Magnetization steps of spins 1 on a polyhedron of 14 triangles and 6 quadrilaterals

All 15 sites have spin s = 1. H = Σ J Sᵢ·Sⱼ over 33 bonds:
J = 1 on the path 1–2–…–15, 1–3, 1–5, 1–6, 2–6, 2–7, 3–8, 4–9, 4–10, 4–15, 5–13, 7–13, 8–11, 8–12, 9–11, 10–14, 10–15, 11–14, 12–14, 13–15
Bound the lowest energy E(S) of each total spin. With M the total Sᶻ, which M are provably the ground state's in H − hM?

Bounds on E(S) are rounded outwards (lower ones down, upper ones up), and the largest ε is rounded up. Gaps, steps and percentages come from the printed numbers.

The polarized state has E(15) = 33×1 = 33. A magnon Σ uᵢS⁻ᵢ lowers this by ε if εuᵢ = Σⱼ J sⱼ(uᵢ − uⱼ). Here Σⱼ J sⱼ is 4 on {1,2,3,5,6,7,9,12,15} and 5 on {4,8,10,11,13,14}, which leads to ε(ε − 4)(ε − 6)²(ε³ − 14ε² + 54ε − 40)(ε⁴ − 18ε³ + 116ε² − 316ε + 307)² = 0. The largest ε is the top root of ε³ − 14ε² + 54ε − 40, just under 7.5476. With each spin split into 2s spins 1/2, magnons are bosons whose hard cores and SᶻSᶻ repulsion (J > 0) only raise the energy, so E(15 − k) ≥ 33 − 7.5476k, and ε is the saturation field.

For S = 2, split H − 2M into solvable pieces, whose minima add up to a lower bound. S(A) sums the spins on the sites A, and a ⊗ b → c gives the sizes of two spins and of their sum. M′ is a piece's own M:
  0.375 S₃·S(4,8) is least at 1 ⊗ 2 → 1: 0.375×(−3) = −1.125; likewise S₅·S(4,13) and S₇·S(8,13)
  0.125 S₄·S(3,5) − 0.25M′ is least at 1 ⊗ 2 → 1: 0.125×(−3) − 0.25×1 = −0.625; likewise S₈·S(3,7) and S₁₃·S(5,7)
  0.0625 S₄·S(3,15) − 0.125M′ is least at 1 ⊗ 2 → 1: 0.0625×(−3) − 0.125×1 = −0.3125; likewise S₄·S(5,9), S₈·S(3,12), S₈·S(7,9), S₁₃·S(5,12) and S₁₃·S(7,15)
  0.1875 S₄·S(3,5,9,15) is least at 1 ⊗ 4 → 3: 0.1875×(−5) = −0.9375; likewise S₈·S(3,7,9,12) and S₁₃·S(5,7,12,15)
  0.5 S(1,2,3)² − M′ is least at spin 0: 0.5×0 − 1×0 = 0; likewise S(1,5,6)² and S(2,6,7)²
  0.25 S(4,9,10)² − 0.5M′ is least at spin 0: 0.25×0 − 0.5×0 = 0; likewise S(4,10,15)², S(8,9,11)², S(8,11,12)², S(12,13,14)² and S(13,14,15)²
  0.25 S(9,10,11)² − 0.5M′ is least at spin 0: 0.25×0 − 0.5×0 = 0; likewise S(10,14,15)² and S(11,12,14)²
  0.25 S(10,11,14)² is least at spin 0: 0.25×0 = 0
  0.25 S(3,9)·S(4,8) − 0.25M′ is least at 2 ⊗ 2 → 0: 0.25×(−6) − 0.25×0 = −1.5; likewise S(4,13)·S(5,15) and S(7,12)·S(8,13)
Bonds in several pieces get their full J: 0.375 + 0.25 + 0.1875 + 0.125 + 0.0625 = 1 on 3–4; 0.5 + 0.25 + 0.1875 + 0.0625 = 1 on 4–9; 2×0.5 = 1 on 4–10, 9–10, 10–11 (and bonds equivalent by symmetry). The pieces' fields total 2×1 = 2 on 1, 2, 6; 1 + 3×0.25 + 2×0.125 = 2 on 3, 5, 7; 2×0.5 + 3×0.25 + 2×0.125 = 2 on 4, 8, 13; 3×0.5 + 0.25 + 2×0.125 = 2 on 9, 12, 15; 4×0.5 = 2 on 10, 11, 14. Subtract the squares' s(s+1) terms, 24. The sum is −3×1.125 − 3×0.625 − 6×0.3125 − 3×0.9375 − 3×1.5 − 24 = −38.4375, so at M = S, E(S) ≥ −38.4375 + 2S.

A moment bound minimizes ⟨H⟩ requiring only ⟨O†O⟩ ≥ 0 for spin polynomials O of a given degree, and that S² acts as S(S+1) in the moments used. From degree 2 it also uses two facts about a sector's lowest state: ⟨[H, Sᵢ·Sⱼ×Sₖ]⟩ = 0, and ⟨[O, [H, O]]⟩ ≥ 0 for O = Σ c Sᵢ·Sⱼ. At S = 2 the sizes are 25 (<0.1 s) and 1035 (3 s) moments. Certified bounds on E(S), with the pieces retuned for each S:
S | multiplets | magnons ≥ | pieces ≥ | degree 1 ≥ | degree 2 ≥ | trial ≤
14 | 14 | 25.452 | 25.043 | 8.902 | 25.216 | 25.453
13 | 105 | 17.904 | 17.086 | 2.611 | 18.085 | 18.455
12 | 545 | 10.357 | 9.375 | −3.184 | 11.563 | 12.097
11 | 2170 | 2.809 | 2.166 | −8.507 | 5.619 | 6.379
10 | 6993 | −4.738 | −4.179 | −13.373 | 0.229 | 1.058
9 | 18,837 | −12.286 | −10.036 | −17.788 | −4.627 | −3.663
8 | 43,290 | −19.834 | −15.215 | −21.756 | −8.966 | −7.878
7 | 85,995 | −27.381 | −19.875 | −25.280 | −12.806 | −11.691
6 | 148,785 | −34.929 | −24.000 | −28.360 | −16.161 | −15.002
5 | 224,796 | −42.476 | −27.782 | −30.999 | −19.034 | −17.911
4 | 295,659 | −50.024 | −30.438 | −33.196 | −21.415 | −20.283
3 | 334,425 | −57.572 | −32.438 | −34.953 | −23.294 | −22.210
2 | 315,420 | −65.119 | −34.438 | −36.270 | −24.661 | −23.634
1 | 227,475 | −72.667 | −36.000 | −37.092 | −25.498 | −24.395
0 | 83,097 | −80.214 | −36.000 | −37.242 | −25.770 | −24.834

Relative to the spectrum's width, about 33 + 24.834 = 57.834, the worst gaps to the trial energies are 95.8% for magnons (at S = 0), 20% for pieces (at S = 1), 29% for degree 1 (at S = 14) and 2.0% for degree 2 (at S = 6).

M = S is lowest wherever its trial energy − hS is below the lower bound − hS′ of every other spin S′. That proves these steps below saturation:
  M = 13 between h = 18.455 − 11.563 = 6.892 and 25.452 − 18.455 = 6.997
  M = 14 between h = 25.453 − 18.085 = 7.368 and 33 − 25.453 = 7.547
The widest of these, at 14/15 of the full M, spans 2.4% of the saturation field. The table leaves M = 0, 1, 2, 3, 4, 5, 6, 7, 8, 9, 10, 11 and 12 undecided.